Casimir inequalities for a spin-½ Heisenberg strip with five sites and two triangles per cell

Each cell n ∈ ℤ has spins aₙ, bₙ, cₙ, dₙ and fₙ of length ½ (ħ = 1), and

H = Σₙ [2 (aₙ·bₙ + aₙ·cₙ + bₙ·dₙ + cₙ·dₙ + bₙ·cₙ) + 3 (dₙ·fₙ + fₙ·aₙ₊₁)].

Bound the ground-state energy per cell, e, in exact rationals by adding angular momenta.

Bounds and percentage ranges are rounded outwards (lower ends down, upper ends up). The gap and percentages come from the printed bounds.

Averaged over n, let x = ⟨aₙ·bₙ + aₙ·cₙ + bₙ·dₙ + cₙ·dₙ⟩/4, y = ⟨bₙ·cₙ⟩ and z = ⟨dₙ·fₙ + fₙ·aₙ₊₁⟩/2, so that e = 8x + 2y + 6z. A block here is two groups of spins, with one coupling inside each and one between them. The pairs in a group of total length A add up to [A(A + 1) − Σs(s + 1)]/2, and groups of lengths A ≥ B have a scalar product in [−B(A + 1), AB]. A block's lowest level, averaged over its images under the lattice's symmetries, is a linear inequality on the means, and a linear program combines these.

Single bonds give x ≥ −3/4, y ≥ −3/4 and z ≥ −3/4, so e ≥ −6 − 3/2 − 9/2 = −12.

Blocks of three spins:
- a₁·(b₁ + c₁) ≥ −½×(1 + 1), so x ≥ −1/2 (the last optimum had −3/4).
- (a₁ + b₁ + c₁)² ≥ 3/4 (spin ½ or more) puts its three pairs' sum at or above (3/4 − 3×3/4)/2, so 2x + y ≥ −3/4 (was −9/4).
- f₁·(d₁ + a₂) ≥ −½×(1 + 1), so z ≥ −1/2 (was −3/4).
Then e = 4x + 2(2x + y) + 6z ≥ −2 − 3/2 − 3 = −13/2 = −6.5. An optimal point is x = −1/2, y = 1/4, z = −1/2.

Blocks of four spins:
- d₁·(b₁ + c₁ + f₁) ≥ −½×(3/2 + 1), so 2x + z ≥ −5/4 (was −3/2).
Then e = 2(2x + y) + 2(2x + z) + 4z ≥ −3/2 − 5/2 − 2 = −6. An optimal point is x = −3/8, y = 0, z = −1/2. Such blocks of five or six gain nothing in x, y and z alone.

Bring in the uncoupled p = ⟨bₙ·fₙ + cₙ·fₙ + fₙ·bₙ₊₁ + fₙ·cₙ₊₁⟩/4, which must cancel in the end:
- With b₁ + c₁ + f₁ of length ½ or 3/2, 3 d₁·(b₁ + c₁ + f₁) + b₁·c₁ + b₁·f₁ + c₁·f₁ is at least −9/4 − 3/4 = −3 or −15/4 + 3/4 = −3, so 6x + y + 3z + 2p ≥ −3.
- With b₁ + c₁ of length 0 or 1, −2 f₁·(b₁ + c₁) + b₁·c₁ is at least 0 − 3/4 = −3/4 or −1 + 1/4 = −3/4, so y − 4p ≥ −3/4.
Then e = (4/3)(6x + y + 3z + 2p) + (2/3)(y − 4p) + 2z ≥ −4 − 1/2 − 1 = −11/2 = −5.5. An optimal point is x = −1/4, y = −1/4, z = −1/2, p = 1/8.

All two-group blocks of up to six among seven consecutive spins (ordered a₁, b₁, c₁, d₁, f₁, a₂, …), with 14 unknowns, stay at −11/2. The uncoupled p was picked with hindsight, by trying subsets of the means in this program's certificate.

From above, take products of blocks in which two groups at full length are coupled to their least total spin. The projection theorem gives the moments, and a bond between blocks has their product. Periods of 1 and 2 cells were searched.
- Single spins, repeated every cell: point a₁, d₁ up and b₁, c₁, f₁ down. Then x = −1/4, y = 1/4 and z = −1/4, so e ≤ −3.
- Pairs, repeated every two cells: couple a₁ with b₁ to a singlet, so that ⟨a₁·b₁⟩ = −3/4; likewise c₁ with d₁; likewise f₁ with a₂; likewise b₂ with c₂; likewise d₂ with f₂. Then x = (−2×3/4 + 6×0)/8 = −3/16, y = (0 − 3/4)/2 = −3/8 and z = (2×0 − 2×3/4)/4 = −3/8, so e ≤ −9/2 = −4.5.
- Up to five spins, repeated every two cells: couple a₁ + d₁ (spin 1) with b₁ + c₁ (spin 1) to a singlet, so that, for example, ⟨a₁·b₁⟩ = −1/2; couple f₁ with a₂ to a singlet, so that ⟨f₁·a₂⟩ = −3/4; likewise b₂ with c₂; likewise d₂ with f₂. Then x = (−4×1/2 + 4×0)/8 = −1/4, y = (1/4 − 3/4)/2 = −1/4 and z = (2×0 − 2×3/4)/4 = −3/8, so e ≤ −19/4 = −4.75.

Numerically, locally translation-invariant density matrices on 11 spins certify e ≥ −5.13173 (0.6 s for the best cluster tried), and a matrix-product state of bond dimension 16 certifies e ≤ −5.13172 (0.4 s). The gap between the rational bounds −11/2 and −19/4 is 0.750, about 15% of |e| ≈ 5.13172. By the numerical bounds, the rational lower bound's own error is 49 to 50% of that gap.

The matrix-product state has x = −0.2255, y = −0.2500, z = −0.4713 and p = 0.0731 (uncertified). Its excess over −11/2 is the sum of each inequality's slack times its multiplier:

inequality | slack | multiplier | product
6x + y + 3z + 2p ≥ −3 | 0.1293 | 4/3 | 0.1724
y − 4p ≥ −3/4 | 0.2076 | 2/3 | 0.1384
z ≥ −1/2 | 0.0287 | 2 | 0.0574

These products, from the rounded means, add up to 0.3682.

With coupling J on the z bonds, e = 8x + 2y + 2Jz. Leaving out the uncoupled pairs, the inequalities above give:

J | optimal x, y, z | e ≥
0 to 1 | −1/2, 1/4, −1/4 | −7/2 − (1/2)J
1 to 8 | −3/8, 0, −1/2 | −3 − J